Young-diagram inequalities for an SU(4) strip with four sites, two squares and four pentagons per cell

For each n ∈ ℤ, the sites aₙ, bₙ, cₙ and dₙ have four states (colours), P swaps two sites, and

H = Σₙ [P(aₙ, cₙ) + P(bₙ, dₙ) + P(aₙ, dₙ) + P(bₙ, cₙ) + P(bₙ, aₙ₊₁) + P(dₙ, cₙ₊₁) + P(cₙ, bₙ₊₁)].

Bound the ground-state energy per cell, e, in exact rationals.

Bounds are rounded outwards (lower ones down, upper ones up), but values after ≈ are rounded to the nearest. The gap and percentages come from the printed bounds.

Averaged over n, let x = ⟨P(aₙ, cₙ) + P(bₙ, dₙ)⟩/2, y = ⟨P(aₙ, dₙ)⟩, z = ⟨P(bₙ, cₙ)⟩, u = ⟨P(bₙ, aₙ₊₁) + P(dₙ, cₙ₊₁)⟩/2 and v = ⟨P(cₙ, bₙ₊₁)⟩, so that e = 2x + y + z + 2u + v. A block here is two groups of sites, with one coupling inside each and one between them. The sum P(A) of all swaps in a group equals Σ(column − row) over the boxes of its Young diagram, which has at most four rows and is written by row lengths. The swaps across are P(A; B) = P(A ∪ B) − P(A) − P(B), and α⊗β → γ gives the diagrams of A, B and A ∪ B. A block's lowest level, averaged over its images under the lattice's symmetries, is a linear inequality on the means, and a linear program combines these.

Single bonds give x ≥ −1, y ≥ −1, z ≥ −1, u ≥ −1 and v ≥ −1, so e ≥ −2 − 1 − 1 − 2 − 1 = −7. Such blocks of three or four gain nothing in x, y, z, u and v alone.

Blocks of five sites:
- P(c₁, c₂, d₂, a₃; b₂) is least for [211]⊗[1] → [2111], at −5 + 2 = −3, so x + z + u + v ≥ −3 (the last optimum had −4).
Then e = x + (x + z + u + v) + y + u ≥ −1 − 3 − 1 − 1 = −6. An optimal point is x = −1, y = −1, z = −1, u = −1, v = 0. Such blocks of six gain nothing in x, y, z, u and v alone.

Bring in the uncoupled p = ⟨P(aₙ, bₙ) + P(cₙ, dₙ)⟩/2, which must cancel in the end:
- 2P(a₁, b₁; d₁) − P(a₁, b₁) is least for [11]⊗[1] → [111], at 2(−3 + 1) − (−1) = −3, tied with [2]⊗[1] → [21], so 2x + 2y − p ≥ −3.
- P(c₁, a₂, c₂, d₂, a₃; b₂) is least for [221]⊗[1] → [2211], at −5 + 2 = −3, tied with [311]⊗[1] → [3111], so x + z + u + v + p ≥ −3.
Then e = (1/2)(2x + 2y − p) + (1/2)(x + z + u + v) + (1/2)(x + z + u + v + p) + u ≥ −3/2 − 3/2 − 3/2 − 1 = −11/2 = −5.5. An optimal point is x = −1/2, y = −1, z = −1, u = −1, v = −1/2, p = 0.

Bring in the uncoupled q = ⟨P(bₙ, cₙ₊₁)⟩ and r = ⟨P(aₙ, cₙ₊₁) + P(bₙ, dₙ₊₁)⟩/2, which must cancel in the end:
- 3P(a₁, b₁, c₂; d₁) − P(a₁, b₁, c₂) is least for [111]⊗[1] → [1111], at 3(−6 + 3) − (−3) = −6, tied with [21]⊗[1] → [211] and [3]⊗[1] → [31], so 3x + 3y + 3u − p − q − r ≥ −6.
- P(a₁, b₁, d₁, b₂; c₁, c₂) is least for [211]⊗[2] → [2211], at −5 + 2 − 1 = −4, tied with [22]⊗[11] → [2211], [22]⊗[2] → [222] and [31]⊗[11] → [3111], so x + 2z + u + v + p + q + r ≥ −4.
- P(a₁, b₁, d₁, a₂; c₂) is least for [211]⊗[1] → [2111], at −5 + 2 = −3, so x + u + q + r ≥ −3.
Then e = (1/3)(3x + 3y + 3u − p − q − r) + (1/2)(x + z + u + v) + (1/6)(x + z + u + v + p) + (1/6)(x + 2z + u + v + p + q + r) + (1/6)(x + u + q + r) + (1/6)v ≥ −2 − 3/2 − 1/2 − 2/3 − 1/2 − 1/6 = −16/3 ≈ −5.3333. An optimal point is x = −1, y = −1/3, z = 0, u = −1, v = −1, p = 0, q = −1, r = 0.

All two-group blocks of up to six among seven consecutive sites (ordered a₁, b₁, c₁, d₁, a₂, …), with 15 unknowns, give e ≥ −5.2192 from 13 inequalities, a separate certificate that is not printed. The uncoupled p, q and r were picked with hindsight, by trying subsets of the means in this program's certificate.

From above, take products of antisymmetrized blocks. A swap is −1 inside one, and between blocks its mean is the chance of equal colours. Periods of 1, 2 and 3 cells were searched.
- Single sites, repeated every cell: give colour 1 to a₁, colour 2 to b₁, colour 3 to c₁ and colour 4 to d₁. Then x = 0, y = 0, z = 0, u = 0 and v = 0, so e ≤ 0.
- Pairs, repeated every cell: antisymmetrize a₁c₁ in colours {1, 2} and b₁d₁ in colours {3, 4}. Then x = −1, y = 0, z = 0, u = 0 and v = 0, so e ≤ −2.
- Up to four sites, repeated every cell: antisymmetrize a₁b₁c₁d₁ in a singlet. Then x = −1, y = −1, z = −1, u = 1/4 and v = 1/4, so e ≤ −13/4 = −3.25.

Numerically, weighted clusters of 8 sites certify e ≥ −4.950 (0.4 s for the best cluster tried), and a matrix-product state of bond dimension 32 certifies e ≤ −3.833 (6 s). The gap between the rational bounds −5.2192 (from all two-group blocks) and −13/4 is 1.97, about 35% of the best upper bound's depth below the infinite-temperature energy of 1.75.

The matrix-product state has x = −0.924, y = −0.908, z = −0.761, u = −0.077, v = −0.162, p = −0.837, q = 0.231 and r = 0.284 (uncertified).

With coupling J on the v bonds, e = 2x + y + z + 2u + Jv. Leaving out the uncoupled pairs, the inequalities above give:

J | optimal x, y, z, u, v | e ≥
0 to 1 | −1, −1, −1, −1, 0 | −6
1 to 4 | −1, −1, 0, −1, −1 | −5 − J